A one-dimensional mixture of four Bose gases with contact repulsion

Spinless particles fill an infinite line, with ħ = 1, total density 1 and pair potentials λc δ(x − x′). We bound the ground-state energy per particle, E, at λ = 0.05, 0.1, 1 and 10.

Species | Density | Mass | c with A | c with B | c with C | c with D
A (boson) | 0.1 | 1 | 4 | 2 | 1 | 0
B (boson) | 0.3 | 5 | 2 | 5 | 1 | 2
C (boson) | 0.5 | 1 | 1 | 1 | 6 | 1
D (boson) | 0.1 | 2 | 0 | 2 | 1 | 4

Bounds on E and e(γ) are rounded outwards (lower ones down, upper ones up). Gaps come from the printed numbers.

A Lieb–Liniger gas of density n, inverse mass μ and coupling g has the energy density μn³e(γ)/2, with γ = g/(μn). Here e rises from γ at weak coupling to π²/3, and is enclosed from its integral equation, at the unrounded γ. The lowest state of any symmetry is bosonic, so this is a lower bound for any set of species that share μ and g. Split H into such pieces, where the μ's of those that hold a species add to at most its 1/mass, and the g's of those that hold a pair to at most its λc. The pieces' energies add to a lower bound.

λ | Piece | n | μ | g | γ | e(γ) ≥ | Energy
0.05 | ABC | 0.9 | 0.093 | 0.05 | 0.597 | 0.4242 | 0.01438
0.05 | AB | 0.4 | 0.031 | 0.05 | 4.03 | 1.591 | 0.00158
0.05 | BD | 0.4 | 0.062 | 0.1 | 4.03 | 1.591 | 0.00316
0.05 | CD | 0.6 | 0.21 | 0.05 | 0.397 | 0.3008 | 0.00682
0.05 | A | 0.1 | 0.876 | 0.1 | 1.14 | 0.7065 | 0.00031
0.05 | B | 0.3 | 0.014 | 0.05 | 11.9 | 2.429 | 0.00046
0.05 | C | 0.5 | 0.697 | 0.2 | 0.574 | 0.4104 | 0.01788
0.05 | D | 0.1 | 0.228 | 0.05 | 2.19 | 1.115 | 0.00013
So E ≥ 0.0447.
0.1 | ABC | 0.9 | 0.11 | 0.1 | 1.01 | 0.6440 | 0.02582
0.1 | AB | 0.4 | 0.031 | 0.1 | 8.06 | 2.152 | 0.00213
0.1 | BD | 0.4 | 0.059 | 0.2 | 8.47 | 2.189 | 0.00413
0.1 | CD | 0.6 | 0.21 | 0.1 | 0.794 | 0.5337 | 0.01210
0.1 | A | 0.1 | 0.859 | 0.2 | 2.33 | 1.158 | 0.00050
0.1 | C | 0.5 | 0.68 | 0.4 | 1.18 | 0.7226 | 0.03071
0.1 | D | 0.1 | 0.231 | 0.1 | 4.33 | 1.649 | 0.00019
So E ≥ 0.0755. Unused coupling: BB 0.1.
1 | BCD | 0.9 | 0.2 | 1 | 5.56 | 1.855 | 0.1352
1 | AC | 0.6 | 0.26 | 1 | 6.41 | 1.972 | 0.0554
1 | A | 0.1 | 0.74 | 3 | 40.5 | 2.988 | 0.0011
1 | C | 0.5 | 0.54 | 4 | 14.8 | 2.564 | 0.0865
1 | D | 0.1 | 0.3 | 3 | 100 | 3.162 | 0.0005
So E ≥ 0.278. Unused coupling: AB 2, BB 4, BD 1.
10 | BCD | 0.9 | 0.2 | 7.5 | 41.7 | 2.996 | 0.2184
10 | AC | 0.6 | 0.65 | 10 | 25.6 | 2.833 | 0.1989
10 | CD | 0.6 | 0.15 | 2.5 | 27.8 | 2.865 | 0.0464
10 | A | 0.1 | 0.35 | 30 | 857 | 3.274 | 0.0006
10 | D | 0.1 | 0.15 | 30 | 2000 | 3.283 | 0.0002
So E ≥ 0.464. Unused coupling: AB 20, BB 42.5, BC 2.5, BD 12.5, CC 40.

From above, a group of species shares one Lieb–Liniger wavefunction, with μ averaged over its particles and g over its pairs. Groups that overlap are independent, and add the mean field λc n n′ for each two of their species. Separate domains divide the line; n is then the density inside one, and its energy is weighted by its share.

λ | Group | Domain (share) | n | μ | g | γ | e(γ) ≤ | Energy
0.05 | A | 1 (1) | 0.1 | 1 | 0.2 | 2.00 | 1.051 | 0.00053
0.05 | B | 1 (1) | 0.3 | 0.2 | 0.25 | 4.17 | 1.619 | 0.00437
0.05 | C | 1 (1) | 0.5 | 1 | 0.3 | 0.600 | 0.4259 | 0.02662
0.05 | D | 1 (1) | 0.1 | 0.5 | 0.2 | 4.00 | 1.585 | 0.00040
Mean field adds 0.01850, so E ≤ 0.0505.
0.1 | A | 1 (1) | 0.1 | 1 | 0.4 | 4.00 | 1.585 | 0.00079
0.1 | B | 1 (1) | 0.3 | 0.2 | 0.5 | 8.33 | 2.178 | 0.00588
0.1 | C | 1 (1) | 0.5 | 1 | 0.6 | 1.20 | 0.7334 | 0.04584
0.1 | D | 1 (1) | 0.1 | 0.5 | 0.4 | 8.00 | 2.147 | 0.00054
Mean field adds 0.03700, so E ≤ 0.0901.
1 | A | 1 (0.16) | 0.625 | 1 | 4 | 6.40 | 1.972 | 0.0385
1 | D | 1 (0.16) | 0.625 | 0.5 | 4 | 12.8 | 2.477 | 0.0242
1 | B | 2 (0.84) | 5/14 | 0.2 | 5 | 70.0 | 3.110 | 0.0119
1 | C | 2 (0.84) | 25/42 | 1 | 6 | 10.1 | 2.317 | 0.2052
Mean field adds 0.1786, so E ≤ 0.459.
10 | A | 1 (0.14) | 5/7 | 1 | 40 | 56.0 | 3.0673 | 0.0782
10 | D | 1 (0.14) | 5/7 | 0.5 | 40 | 112 | 3.1756 | 0.0405
10 | B | 2 (0.23) | 30/23 | 0.2 | 50 | 192 | 3.2223 | 0.1645
10 | C | 3 (0.63) | 50/63 | 1 | 60 | 75.6 | 3.1227 | 0.4917
So E ≤ 0.775.

Method | λ = 0.05 | λ = 0.1 | λ = 1 | λ = 10
E ≥, pieces of one species (0.03 s per λ) | 0.0319 | 0.0530 | 0.162 | 0.210
E ≥, pieces of up to two species (0.1 s) | 0.0442 | 0.0741 | 0.260 | 0.418
E ≥, pieces of up to three species (0.1 s) | 0.0447 | 0.0755 | 0.278 | 0.464
E ≥, pieces of up to four species (0.1 s) | 0.0447 | 0.0755 | 0.278 | 0.464
E ≤, all independent | 0.0505 | 0.0901 | 0.533 | 3.911
E ≤, one group | 0.0572 | 0.1053 | 0.556 | 1.058
E ≤, all apart | 0.0967 | 0.1695 | 0.660 | 0.976
E ≤, best grouping | 0.0505 | 0.0901 | 0.459 | 0.775
best gap/upper bound | 11% | 16% | 39% | 40%